6 repelling beads joined by 10 springs

Classical beads a to f move in three dimensions. Each of the springs ab, ad, af, bc, bd, be, cd, cf, de, ef has the energy r²/2, and each of the 15 pairs of beads adds 1/r³, r being their distance. Springs can cross. Enclose the lowest energy E₀.

Bounds are rounded outwards (lower ones down, upper ones up), the best c down, and energies in other dimensions up. Unless stated otherwise, gaps come from the printed bounds, and shares of the gap are rounded so that they add up.

For any w > 0, 1/r³ ≥ m(w) − wr²/2 with m = (5/2)(w/3)^(3/5), and equality at w = 3/r⁵. Giving each pair a weight w leaves Σ m(w) plus a quadratic form in the positions, with the matrix Ω = L − L(w), where L is the springs' graph Laplacian and L(w) that of the weights. So Ω ⪰ 0 proves E₀ ≥ Σ m(w).

Equal weights. The degrees are 3, 4, 3, 4, 3, 3, and det(λ − L) = λ(λ − 3)³(λ − 5)(λ − 6). Its lowest nonzero root, 3, must cover the eigenvalue 6w of L(w), so w = 0.5 and E₀ ≥ 12.79.

Paths. There are 10, 5 pairs at graph distances D = 1, 2. Try w = c/D⁵. By Cauchy–Schwarz a pair's r² is at most D times the sum of r² along a shortest path, so it loads each spring there by c/D⁴, shared equally among such paths. The loads, divided by c, are
af cf ef: 1 + (4/3)/16 = 1.0833
ab ad bc be cd de: 1 + 1/16 = 1.0625
bd: 1
Loads up to 1 keep Ω ⪰ 0, so c ≈ 0.9231. The unrounded c gives m ≈ 1.2326, 0.1541 and E₀ ≥ 13.09. Testing Ω directly allows c = 0.9696, for 13.48.

Free weights. E is convex in the Gram matrix of the beads, so its minimum in 5 dimensions is easy to find, and its unrounded distances give the best w, here rounded down.
pairs | D | r | w | m | r in 3D
ab ad bc be cd de | 1 | 1.303 | 0.8 | 1.1312 | 1.17–1.67
af cf ef | 1 | 1.329 | 0.724 | 1.0654 | 1.23–1.39
bd | 1 | 1.206 | 1.17 | 1.4209 | 1.12
ac ae ce | 2 | 1.679 | 0.225 | 0.5284 | 1.47–1.98
bf df | 2 | 1.651 | 0.244 | 0.5548 | 1.52–1.89
Ω has the diagonal 0.226, 0.186, 0.226, 0.186, 0.226, 0.34, and exact elimination finds only the positive pivots 0.226, 0.009, 0.002, 0.002, 0.001. So E₀ ≥ 14.09. Weights of 14 digits (<0.01 s) give 14.10, and with the best of 150 descents in 3D,
14.10 ≤ E₀ ≤ 14.75.

Relative to the upper bound, the gap is 13% with equal weights, 11% with paths, 8.6% with the best c and 4.4% with free weights. The relaxed optimum spans 4 dimensions (numerically), with Σx² = 1.59, 1.41, 1.41, 0.727 along its principal axes. The trial has Σx² = 1.97, 1.92, 1.42. Of the gap, from unrounded values, 13.3% is the quadratic form Ω, and the tangents lose 86.7%, led by the rows of ab (56.1%), ac (16.0%) and bf (6.4%). The best energies found in 1D (28.09) and in 2D (16.62) obey the same bound.